H in a trap and in an electric field of 0.6: finding a lower bound with a short, complete proof

An electron moves at distance r from a nucleus of charge 1 fixed at the origin. A harmonic trap of frequency 0.6 is centred on the origin. An electric field of 0.6 is parallel to z. E is the ground-state energy. In atomic units
  H = −∇²/2 + V, with V = −1/r + 3z/5 + 9r²/50.
A large variational calculation gives a computed E, which guides the searches but is not used in the proofs. The task is to prove a lower bound without a basis set, and to find an upper bound.

The configurations are |z| ≤ r. The lowest state is unique and has no nodes, so it is a function of r and z. With Δ = ∇²,
  |∇r|² = 1, |∇z|² = 1, ∇r·∇z = z/r, Δr = 2/r, Δz = 0.

The local energy of φ = exp(−S) is
  W = Hφ/φ = V + ΔS/2 − |∇S|²/2.
For any state ψ of this form, integration by parts gives ⟨ψ|H − W|ψ⟩ = ∫|∇ψ − ψ∇φ/φ|²/2 ≥ 0, so E ≥ inf W (Barta's inequality). Here S must be finite inside the region. It may have cusps, but no kink across a surface, which would add a delta function to W. To be checked by hand, the proof must be short, so allow at most 20 terms in the numerator of W minus a constant, as one fraction in r and z. Limits are for ε → 0⁺. Proved bounds are rounded outwards.

A beam search adds simple terms to S one at a time, within that limit, with constants sized from the variational calculation. At each step it keeps up to three forms of S, judged by their gap to the computed E and the length of the numerator, and in all it tries about 70. The steps below retrace the winning form, and show in hindsight that all but the last fall short of the final bound. Each new term is compared with others that are picked afterwards, from those that do clearly worse, or from the best few of those that are too long for the search.

Start with S = αr + βz, for which
  W = (α − 1)/r − α²/2 − β²/2 − αβz/r + 3z/5 + 9r²/50.
A search over simple configurations finds a few that bound inf W from above.
  At r = 1.5, z = −1.5 (along −z), W is W₁ = −α²/2 + αβ − β²/2 + 2α/3 − 697/600.
  At r = 0.5, z = 0.5 (along +z), W is W₂ = −α²/2 − αβ − β²/2 + 2α − 331/200.
So inf W ≤ 2W₁/3 + W₂/3 = −α²/2 + αβ/3 − β²/2 + 10α/9 − 2387/1800 = −379/600 − (9α − 3β − 10)²/162 − (12β − 5)²/324. Whatever the coefficients, that is at most −0.63.

Some candidates for a term γf, with all the coefficients optimized (computed):
  f | terms in the numerator | best γ | inf W
  z²/(3 + r)² | 28 | −1.2 | −0.541
  z² | 7 | −0.079 | −0.569
  z²/(1 + r) | 23 | −0.16 | −0.544
  ln(3 + r) | 10 | −2.9 | −0.623
Another candidate within the limit, ln(2 + z²), does better at this step. But the winning form has f = z², for which Δf = 2, so that S = αr + βz + γz² and
  W = (α − 1)/r + γ − α²/2 + 3z/5 + 9r²/50 − (β + 2γz)²/2 − αz(β + 2γz)/r.
A search over simple configurations finds a few that bound inf W from above.
  At r = 1.5, z = −1.5 (along −z), W is W₁ = −α²/2 + αβ − 3αγ − β²/2 + 3βγ − 9γ²/2 + 2α/3 + γ − 697/600.
  At r = 1, z = 0 (at 90° to +z), W is W₂ = −α²/2 − β²/2 + α + γ − 41/50.
So inf W ≤ W₁/2 + W₂/2 = −α²/2 + αβ/2 − 3αγ/2 − β²/2 + 3βγ/2 − 9γ²/4 + 5α/6 + γ − 1189/1200 = −1867/3600 − (6α − 3β + 9γ − 5)²/72 − (9β − 9γ − 5)²/216 − (9γ − 1)²/108. Whatever the coefficients, that is at most −0.51.

Some candidates for a term δf, with all the coefficients optimized (computed):
  f | terms in the numerator | best δ | inf W
  ln(1 + r − z) | 20 | 0.052 | −0.563
  r² | 8 | 0.12 | −0.503
  rz | 10 | no gain (meaning under about 1% of what is left to gain)
  z²/(3 + r) | 26 | −0.71 | −0.534
The winning form has f = r², for which Δf = 6, so that S = αr + βz + γz² + δr² and
  W = (α − 1)/r + γ + 3δ + 3z/5 + 9r²/50 − (α + 2δr)²/2 − (β + 2γz)²/2 − z(α + 2δr)(β + 2γz)/r.
A search over simple configurations finds a few that bound inf W from above.
  At r = ε, z = −ε (at the origin, along −z), εW tends to C₁ = α − 1, which must not be negative.
  At r = 0.5, z = 0.5 (along +z), W is W₁ = −α²/2 − αβ − αγ − αδ − β²/2 − βγ − βδ − γ²/2 − γδ − δ²/2 + 2α + γ + 3δ − 331/200.
  At r = 1.75, z = −1.25 (at 136° to +z), W is W₂ = −α²/2 + 5αβ/7 − 25αγ/14 − 7αδ/2 − β²/2 + 5βγ/2 + 5βδ/2 − 25γ²/8 − 25γδ/4 − 49δ²/8 + 4α/7 + γ + 3δ − 4313/5600.
So inf W ≤ W₁/4 + 3W₂/4 + 13C₁/98 = −α²/2 + 2αβ/7 − 89αγ/56 − 23αδ/8 − β²/2 + 13βγ/8 + 13βδ/8 − 79γ²/32 − 79γδ/16 − 151δ²/32 + 52α/49 + γ + 3δ − 176249/156800, which is concave. Whatever the coefficients, that is at most −0.46.

Some candidates for a term ηf, with all the coefficients optimized (computed):
  f | terms in the numerator | best η | inf W
  ln(2 + r − z) | 20 | 1.1 | −0.395
  ln(1 + r + z) | 20 | −0.16 | −0.470
  z²/(3 + r) | 26 | −0.77 | −0.474
The winning form has f = ln(2 + r − z), for which Δf = 4/(r(2 + r − z)²), so that S = αr + βz + γz² + δr² + η ln(2 + r − z).
The optimum has α ≈ 0.481, β ≈ 0.864, γ ≈ −0.0100, δ ≈ 0.223 and η ≈ 1.06. To leave room to round the coefficients, aim for E ≥ −0.4. No short proof of that is found, nor of E ≥ −0.41, so settle for E ≥ −0.43. The best bound proved along the way is E ≥ −0.4, with S = 49r/100 + 43z/50 − z²/100 + 11r²/50 + 53 ln(2 + r − z)/50, but its proof is not short enough to check by hand.

Round the coefficients to fractions one at a time, optimizing the rest again. Repeat with larger denominators, and keep the shortest proof found. With S = 31r/60 + 13z/15 + 13r²/60 + ln(2 + r − z),
  ∂S/∂r = 31/60 + 13r/30 + 1/(2 + r − z) = (122 + 83r − 31z + 26r² − 26rz)/(60(2 + r − z))
  ∂S/∂z = 13/15 − 1/(2 + r − z) = (11 + 13r − 13z)/(15(2 + r − z))
  ΔS = 31/(30r) + 13/10 + 2/(r(2 + r − z)) − 2/(2 + r − z)² + 2z/(r(2 + r − z)²)
Multiply W + 0.43 by D = 7200r(2 + r − z)², which is positive, one part at a time:
  D(V + 0.43) = −28800 − 16416r + 28800z + 5184r² + 19296rz − 7200z² + 8280r³ + 11088r²z − 14184rz² + 5184r⁴ − 864r³z − 8640r²z² + 4320rz³ + 1296r⁵ − 2592r⁴z + 1296r³z²
  DΔS/2 = 29280 + 33600r − 14880z + 22440r² − 26160rz + 3720z² + 4680r³ − 9360r²z + 4680rz²
  D|∇S|²/2 = r(122 + 83r − 31z + 26r² − 26rz)² + 8z(11 + 13r − 13z)(122 + 83r − 31z + 26r² − 26rz) + 16r(11 + 13r − 13z)²
    = 16820r + 10736z + 24828r² + 7852rz − 15416z² + 15937r³ − 5978r²z − 10479rz² + 3224z³ + 4316r⁴ − 3224r³z − 3796r²z² + 2704rz³ + 676r⁵ − 1352r⁴z + 676r³z²
  N = D(W + 0.43) = 480 + 364r + 3184z + 2796r² − 14716rz + 11936z² − 2977r³ + 7706r²z + 975rz² − 3224z³ + 868r⁴ + 2360r³z − 4844r²z² + 1616rz³ + 620r⁵ − 1240r⁴z + 620r³z²
Put r = v + w and z = v − w, with v ≥ 0 and w ≥ 0. Then
  N = 480 + 3548v − 2820w + 16v² − 18280vw + 29448w² + 2480v³ + 7472v²w − 27284vw² − 6484w³ + 4960v³w + 14896v²w² + 1984vw³ − 7952w⁴ + 2480v³w² + 7440v²w³ + 7440vw⁴ + 2480w⁵
Rounding each coefficient down gives N ≥ 2Q, where
  Q = 240 + 1770v − 1410w + 8v² − 9150vw + 14700w² + 1240v³ + 3735v²w − 13650vw² − 3245w³ + 2480v³w + 7400v²w² + 990vw³ − 3980w⁴ + 1240v³w² + 3720v²w³ + 3720vw⁴ + 1240w⁵
    = (10 − 11v − 4w)²(100v + 600w² + 301w³)/10 + (232 + 185w)(3v − 5w + 2w²)² + 240(1 − 3w + w²)² + 150v(2 − 3w)² + 170v + 30w + 120v² + 410vw + 260w² + 30v³ + 1190v²w + 806vw² + 2480v³w + 140v²w² + 112vw³ + 1240v³w² + 779v²w³/10 + 5356vw⁴/5 + 92w⁵/5
In the final forms, every term is a product of squares and of factors that are nonnegative in the allowed ranges, so W ≥ −0.43 everywhere, and E ≥ −0.43.

For an upper bound, try ψ = P exp(−S), with S = αr and P a polynomial. With the parameters optimized (computed), a constant polynomial gives −0.1445. Add up to three more terms, one at a time, for as long as each closes at least 5% of the gap to the computed E and leaves the working short.
For the first of them, eight candidates are tried. The best, and a few of those that do clearly worse, would give:
  r³: −0.1621
  r²: −0.1667
  z: −0.3001
  r: −0.1727
  r²z: −0.1895
Keep z.
The other seven are tried for the next term, and are listed in the same way:
  rz: −0.3033
  r: −0.3055
  z²: −0.3150
  rz²: −0.3043
Keep z².
The other six are tried for the next term, and are listed in the same way:
  rz²: −0.3249
  r³: −0.3289
  r²z: −0.3150
  rz: −0.3164
  r: −0.3156
Keep r³.

Take S = 4r/3 and P = 57 − 33z + 10z² − r³. By the variational principle E ≤ ⟨WP² + |∇P|²/2⟩/⟨P²⟩, where ⟨X⟩ is the mean of X with weight exp(−2S). Here
  W = V + ΔS/2 − |∇S|²/2 = 1/(3r) − 8/9 + 3z/5 + 9r²/50
  P² = 3249 − 3762z + 2229z² − 114r³ − 660z³ + 66r³z + 100z⁴ − 20r³z² + r⁶
  |∇P|²/2 = 1089/2 − 660z + 99rz + 200z² − 60rz² + 9r⁴/2
Averaged over directions, z → 0, z² → r²/3, z³ → 0, z⁴ → r⁴/5 and z⁵ → 0. The radial integral has the weight r², with r from 0 to ∞. Every integrand is then a polynomial times an exponential, and ∫rⁿ exp(−kr) = n!/kⁿ⁺¹.
With the exact means, ⟨P²⟩ ≈ 4216.0 and ⟨WP² + |∇P|²/2⟩ ≈ −1380.6, which proves E ≤ −0.3274.

Together, −0.43 ≤ E ≤ −0.3274, a window of 0.1026.